12 repelling beads joined by 18 springs into a prism over a 6-gon

Classical beads a to l move in a plane. Each of the springs ab, af, ah, bc, bi, cd, cj, de, dk, ef, el, fg, gh, gl, hi, ij, jk, kl has the energy r²/2, and each of the 66 pairs of beads adds 1/r, r being their distance. Springs can cross. Enclose the lowest energy E₀.

Bounds are rounded outwards (lower ones down, upper ones up), the best c down, and energies in other dimensions up. Unless stated otherwise, gaps come from the printed bounds.

For any w > 0, 1/r ≥ m(w) − wr²/2 with m = (3/2)w^(1/3), and equality at w = 1/r³. Giving each pair a weight w leaves Σ m(w) plus a quadratic form in the positions, with the matrix Ω = L − L(w), where L is the springs' graph Laplacian and L(w) that of the weights. So Ω ⪰ 0 proves E₀ ≥ Σ m(w).

Equal weights. The degrees are 3, 3, 3, 3, 3, 3, 3, 3, 3, 3, 3, 3, and det(λ − L) = λ(λ − 1)²(λ − 2)(λ − 3)⁴(λ − 4)(λ − 5)²(λ − 6). Its lowest nonzero root, 1, must cover the eigenvalue 12w of L(w), so w = 0.08333 (rounded down) and E₀ ≥ 43.24.

Paths. There are 18, 24, 18, 6 pairs at graph distances D = 1, 2, 3, 4. Try w = c/D³. By Cauchy–Schwarz a pair's r² is at most D times the sum of r² along a shortest path, so it loads each spring there by c/D², shared equally among such paths. The loads, divided by c, are
ab af bc cd de ef gh gl hi ij jk kl: 1 + 3/4 + (7/2)/9 + (3/2)/16 = 2.2326
ah bi cj dk el fg: 1 + 2/4 + 2/9 + 1/16 = 1.7847
Loads up to 1 keep Ω ⪰ 0, so c ≈ 0.4479. The unrounded c gives m ≈ 1.1477, 0.5738, 0.3826, 0.2869 and E₀ ≥ 43.03. Testing Ω directly allows c = 0.5826, for 46.97.

Free weights. E is convex in the Gram matrix of the beads, so its minimum in 11 dimensions is easy to find, and its unrounded distances give the best w, here rounded down.
pairs | D | r | w | m | r in 2D
ab af bc cd de ef gh gl hi ij jk kl | 1 | 1.423 | 0.347 | 1.0541 | 1.34–1.64
ah bi cj dk el fg | 1 | 1.211 | 0.563 | 1.2386 | 0.99
ac ae bd bf ce df gi gk hj hl ik jl | 2 | 2.465 | 0.0667 | 0.6083 | 2.48–2.81
ag ai bh bj ci ck dj dl eg ek fh fl | 2 | 1.869 | 0.153 | 0.8023 | 1.09–2.42
ad be cf gj hk il | 3 | 2.846 | 0.0433 | 0.5267 | 2.87–3.47
aj al bg bk ch cl dg di eh ej fi fk | 3 | 2.746 | 0.0482 | 0.5459 | 1.49–3.45
ak bl cg dh ei fj | 4 | 3.093 | 0.0338 | 0.4850 | 2.00–3.80
Ω has the diagonal 1.13, 1.13, 1.13, 1.13, 1.13, 1.13, 1.13, 1.13, 1.13, 1.13, 1.13, 1.13, and exact elimination finds only the positive pivots 1.13, 0.753, 0.625, 0.577, 0.576, 0.005, 0.909, 0.445, 0.198, 0.009, 0.007. So E₀ ≥ 49.62. Weights of 14 digits (0.01 s) give 49.64, and with the best of 150 descents in 2D,
49.64 ≤ E₀ ≤ 52.16.

Relative to the upper bound, the gap is 17% with equal weights, 18% with paths, 10% with the best c and 4.8% with free weights. The relaxed optimum spans 3 dimensions (numerically), with Σx² = 12.1, 12.1, 4.40 along its principal axes. The trial has Σx² = 16.3, 15.1. Of the gap, from unrounded values, 5.0% is the quadratic form Ω, and the tangents lose 95.0%, led by the rows of ag (42.3%), aj (21.9%) and ah (11.3%). The best energies found in 1D (71.63) and in 3D (49.65) obey the same bound.